Two-dimensional NO¹⁴⁺ at a bond length of 1, odd in x: finding a lower bound with a short, complete proof

An electron moves in the xz plane around two fixed nuclei on the z axis: A, of charge 8, at z = −0.5, and B, of charge 7, at z = 0.5. Its distances are a from A and b from B. E is the lowest level that is odd in x. In atomic units, without the constant Coulomb energy between A and B,
  H = −∇²/2 + V, with V = −8/a − 7/b.
A large variational calculation gives E ≈ −21.4012 (computed), and the continuum for this symmetry starts at 0. The task is to prove a lower bound without a basis set.

Use the elliptic coordinates λ = a + b and μ = a − b, and let p = λ² − μ², so that λ ≥ 1, −1 ≤ μ ≤ 1 and V = 2μ/p − 30λ/p. The lowest state is unique and has no nodes beyond those that its symmetry forces, so it is χ times a function of λ and μ, where χ = x. As ∇²χ = 0, ∇²(χf) = χΔf, where Δf = ∇²f + 2∇χ·∇f/χ. Then
  |∇λ|² = 4(λ² − 1)/p, |∇μ|² = 4(1 − μ²)/p, ∇λ·∇μ = 0, Δλ = 12λ/p, Δμ = −12μ/p.

The local energy of φ = χ exp(−S) is
  W = Hφ/φ = V + ΔS/2 − |∇S|²/2.
For any state ψ of this form, integration by parts gives ⟨ψ|H − W|ψ⟩ = ∫|∇ψ − ψ∇φ/φ|²/2 ≥ 0, so E ≥ inf W (Barta's inequality). Here S must be finite inside the region. It may have cusps, but no kink across a line, which would add a delta function to W. To be checked by hand, the proof must be short, so allow at most 25 terms in the numerator of W minus a constant, as one fraction in λ and μ. Limits are for ε → 0⁺. Proved bounds are rounded outwards.

A beam search adds simple terms to S one at a time, within that limit, with constants sized from the variational calculation. At each step it keeps up to three forms of S, judged by their gap to the computed E and the length of the numerator, and in all it tries about 220. The steps below retrace the start of the winning form, and show in hindsight that all but the last fall short of the final bound. Each new term is compared with others that are picked afterwards, from those that do clearly worse, or from the best few of those that are too long for the search.

Start with S = αλ + βμ, for which
  W = −2α²(λ² − 1)/p − 2β²(1 − μ²)/p + 6(α − 5)λ/p + 2(1 − 3β)μ/p.
A search over simple configurations finds a few that bound inf W from above.
  At λ = 1, μ = ε − 1 (at A), εW tends to C₁ = 3α + 3β − 16, which must not be negative.
  At λ = 1.5, μ = 1 (on the axis, 0.25 from B), W is W₁ = −2α² + 36α/5 − 24β/5 − 172/5.
So inf W ≤ W₁ + 8C₁/5 = −2α² + 12α − 60 = −42 − 2(α − 3)². Whatever the coefficients, that is at most −42.

Some candidates for a term γf, with all the coefficients optimized (computed):
  f | terms in the numerator | best γ | inf W
  μ² | 7 | −1.1 | −22.9
  ln(2 + μ) | 11 | 7.6 | −25.2
  ln(1 + λ²) | 13 | no gain (meaning under about 1% of what is left to gain)
  μ/λ | 12 | no gain
  μ⁶ | 11 | −0.53 | −28.2
Another candidate within the limit, ln(4 − μ), does better at this step. But the winning form has f = μ², for which Δf = 8(1 − 4μ²)/p, so that S = αλ + βμ + γμ² and
  W = 4γ(1 − μ²)/p − 2α²(λ² − 1)/p + 6(α − 5)λ/p + 2(1 − 3β)μ/p − 12γμ²/p − 2(1 − μ²)(β + 2γμ)²/p.
A search over simple configurations finds a few that bound inf W from above.
  At λ = 1.25, μ = −0.75 (0.25 from A), W is W₁ = −9α²/8 − 7β²/8 + 21βγ/8 − 63γ²/32 + 15α/2 + 9β/2 − 5γ − 39.
  At λ = 2, μ = 1 (on the axis, 0.50 from B), W is W₂ = −2α² + 4α − 2β − 4γ − 58/3.
So inf W ≤ 4W₁/5 + W₂/5 = −13α²/10 − 7β²/10 + 21βγ/10 − 63γ²/40 + 34α/5 + 16β/5 − 24γ/5 − 526/15 = −30736/1365 − (13α − 34)²/130 − (14β − 21γ − 32)²/280. Whatever the coefficients, that is at most −22.5.

Some candidates for a term δf, with all the coefficients optimized (computed):
  f | terms in the numerator | best δ | inf W
  ln(3 + λ − μ) | 21 | no gain
  λμ | 11 | no gain
  μ³ | 9 | −0.29 | −22.12
  ln(1 + λ² − μ²) | 28 | −0.26 | −22.82
  1/λ² | 11 | 0.051 | −22.77
Another candidate within the limit, ln(0.5 + μ²), does better at this step. But the winning form has f = μ³, for which Δf = 12(2μ − 5μ³)/p, so that S = αλ + βμ + γμ² + δμ³.
The winning form has two more terms, ln(0.2 + μ²) and ln(λ), which raise inf W to about −21.57 (computed). But no short proof is found beyond this step, so stop here.
This step's optimum has α ≈ 2.94, β ≈ 0.792, γ ≈ −1.29 and δ ≈ −0.289. To leave room to round the coefficients, aim for E ≥ −22.2. No short proof of that is found, so settle for E ≥ −22.4. The best bound proved along the way is E ≥ −21.8, with S = 29λ/10 + 4μ/5 − 6μ²/5 − 3μ³/10 − 3 ln(0.2 + μ²)/25, but its proof is not short enough to check by hand.

Round the coefficients to fractions one at a time, optimizing the rest again. Repeat with larger denominators, and keep the shortest proof found. With S = 3λ + 5μ/6 − 5μ²/4 − μ³/4,
  p(V + 22.4) = 22.4λ² − 30λ + 2μ − 22.4μ²
  pΔS/2 = 18λ − 5 − 8μ + 20μ² + 7.5μ³
  p|∇S|²/2 = 18(λ² − 1) + 2(1 − μ²)(5/6 − 2.5μ − 0.75μ²)²
The variables separate, as p(W + 22.4) = F + G with
  F = 18 − 12λ + 4.4λ²
  G = −5 − 6μ − 2.4μ² + 7.5μ³ − 2(1 − μ²)(5/6 − 2.5μ − 0.75μ²)²
Numerically, F is lowest near λ = 1.36, at 9.82, and G near μ = −0.75, at −9.59. As p > 0, it is enough to prove F ≥ 9.7 and G ≥ −9.7.
Clearing the denominators of F,
  N = 10(F − 9.7) = 83 − 120λ + 44λ²
Put λ = 1 + w, with w ≥ 0. Then
  N = 7 − 32w + 44w²
    Its terms come closest to cancelling near w = 0.4, so try simple squares, including some that are small there, and choose among them by linear programming:
    = 5(2 − 5w)²/3 + 1/3 + 4w/3 + 7w²/3
Clearing the denominators of G,
  M = 360(9.7 + G) = 1192 + 840μ − 3964μ² − 3000μ³ + 3195μ⁴ + 2700μ⁵ + 405μ⁶
Put μ = 1 − 2v, with 0 ≤ v ≤ 1. Then
  M = 1368 − 25244v + 157124v² − 359040v³ + 364320v⁴ − 164160v⁵ + 25920v⁶
    Its terms come closest to cancelling near v = 0.88, so try simple squares, including some that are small there, and choose among them by linear programming:
    = 26(1 − v)(6 − 55v + 56v²)² + (1 − 8v + 7v²)²(1 − v)(430 + 123v²) + v⁴(6 − 7v)²(62 + 207v) + (1 − v)⁵(6 + 840v + 20635v²)/5 + 4/5 + 4v⁴ + 16v⁵/5 + 11v⁷
In the final forms, every term is a product of squares and of factors that are nonnegative in the allowed ranges, so W ≥ −22.4 everywhere, and E ≥ −22.4.